Bound states of a waveguide link with two leads

· · · · ↑ · ·
· · · A B · ·
C D E F · · ↑
· · · G H I J
· · K L M · ·
· · N · O · ·
P Q R · S · ·
T · · · · · ·

The lettered columns are 2, 3, 3, 2, 2, 3 and 3 wide, and the rows, from the top, 3, 2, 3, 3, 3, 2 and 2 high. Each arrow continues its row or column to infinity. With hard walls, bound the eigenvalues λₙ of −∇² below the continuum.

Bounds are rounded outwards (lower ones down, upper ones up). Gaps and binding energies come from the printed numbers.

The leads are 2 and 3 wide, so the continuum's edge is π²/9 = 1.096623. Hersch's method gives each shared border its own number p, and adds p∫ψ² over that border to the energy on one side and −p∫ψ² on the other, which changes nothing in total. Each piece then separates into intervals with these Robin coefficients at their ends (∞ at walls), and λ₁ is at least the lowest piece's level. The table gives each interval's two coefficients and its ground state, with rounded constants and coordinates measured within the piece, and adds up the exact levels, each rounded down.

piece | x ends: ground state | y ends: ground state | level ≥
A | (∞, 0.6): sin(1.05x) | (−0.7, ∞): sinh(0.676(3−y)) | 1.093 − 0.458 = 0.635
B | (−0.6, ∞): sinh(0.395(2−x)) | (∞, 1.36): sin(0.859y) | −0.157 + 0.738 = 0.581
C | (∞, −1.3): sinh(1.28x) | (∞, ∞): sin(πy/2) | −1.651 + 2.467 = 0.816
D | (1.3, −1.3): exp(1.3x) | (∞, ∞): sin(πy/2) | −1.690 + 2.467 = 0.777
E | (1.3, −1.3): exp(1.3x) | (∞, ∞): sin(πy/2) | −1.690 + 2.467 = 0.777
F | (1.3, ∞): sin(1.20(2−x)) | (−0.9, 0.7): cosh(0.906(2−y) + 1.0) | 1.436 − 0.822 = 0.614
G | (∞, 0.1): sin(0.844x) | (−0.4, 0.9): sinh(0.363(3−y) + 0.43) | 0.712 − 0.133 = 0.579
H | (−0.1, 0.7): sin(0.403(2−x) + 0.52) | (0.3, ∞): sin(0.665(3−y)) | 0.162 + 0.442 = 0.604
I | (−0.7, 0.3): cosh(0.708(3−x) + 0.45) | (∞, ∞): sin(πy/3) | −0.502 + 1.096 = 0.594
J | (−0.3, ∞): sin(0.181(3−x)) | (∞, 0.7): sin(0.770y) | 0.032 + 0.592 = 0.624
K | (∞, −0.3): sin(0.181x) | (0.7, ∞): sin(0.770(3−y)) | 0.032 + 0.592 = 0.624
L | (0.3, 0): cos(0.353(2−x)) | (∞, 0.4): sin(0.697y) | 0.124 + 0.486 = 0.610
M | (0, ∞): cos(πx/4) | (1.3, −0.3): sinh(0.169y + 0.13) | 0.616 − 0.029 = 0.587
N | (∞, ∞): sin(πx/3) | (0.5, −0.7): cosh(0.703y + 0.89) | 1.096 − 0.495 = 0.601
O | (∞, ∞): sin(πx/2) | (1.3, −1.3): exp(1.3y) | 2.467 − 1.690 = 0.777
P | (∞, −0.9): sinh(0.839x) | (1.3, ∞): sin(1.20(2−y)) | −0.705 + 1.436 = 0.731
Q | (0.9, −1.3): cosh(1.30x + 0.85) | (∞, ∞): sin(πy/2) | −1.691 + 2.467 = 0.776
R | (1.3, ∞): sin(0.854(3−x)) | (∞, −0.5): y | 0.728
S | (∞, ∞): sin(πx/2) | (∞, −1.3): sinh(1.28y) | 2.467 − 1.651 = 0.816
T | (∞, ∞): sin(πx/2) | (∞, −1.3): sinh(1.28y) | 2.467 − 1.651 = 0.816

The lead at B, with p = −1.36, has π²/4 − 1.36² ≥ 0.617 and the lead at J, with p = −0.7, has π²/9 − 0.7² ≥ 0.606. So λ₁ ≥ 0.579.

Cutting off a lead 1.5 widths down with a Robin wall of coefficient κ leaves a tail that costs at least its threshold minus κ². So λₙ is at least the smaller of that and the cut region's n-th level, which finite elements bound by Lehmann–Goerisch. The same functions, with tails that decay at the rate κ, give upper bounds. Binding is the edge minus the upper bound.

n | widest lead's κ | lower | upper | binding/edge | gap/binding
1 | 0.6363 | 0.691550 | 0.691561 | 36.9% | 0.0027%
2 | 0.2886 | 1.01323 | 1.01326 | 7.60% | 0.036%
3 | 0.1753 | 1.06582 | 1.06586 | 2.81% | 0.13%

Neumann cuts at the arrows' tails (Robin ones in narrower leads) leave level 4 at or above 1.292, so exactly three levels lie below the edge. The maps give the trial probabilities in percent (uncertified), with the sign of ψ, or ± where both signs matter.

n = 1, with under 1% in the leads:
 ·  ·  · <1 <1  ·  ·
<1 <1 <1 <1  ·  ·  ·
 ·  ·  · 18 25  3 <1
 ·  ·  6 28 19  ·  ·
 ·  ·  1  · <1  ·  ·
<1 <1 <1  · <1  ·  ·
<1  ·  ·  ·  ·  ·  ·

n = 2, with 19% in the leads:
  ·   ·   ·  <1  <1   ·   ·
 <1  <1  <1  <1   ·   ·   ·
  ·   ·   ·  +1  +5 +19 +34
  ·   · −11  −5  ±1   ·   ·
  ·   ·  −5   ·  <1   ·   ·
 <1  <1  <1   ·  <1   ·   ·
 <1   ·   ·   ·   ·   ·   ·

n = 3, with 16% in the leads:
  ·   ·   ·  <1  <1   ·   ·
 <1  <1  <1  <1   ·   ·   ·
  ·   ·   ·  −4  −8  ±2 +13
  ·   · +30  +5  −1   ·   ·
  ·   · +19   ·  <1   ·   ·
 <1  <1  +2   ·  <1   ·   ·
 <1   ·   ·   ·   ·   ·   ·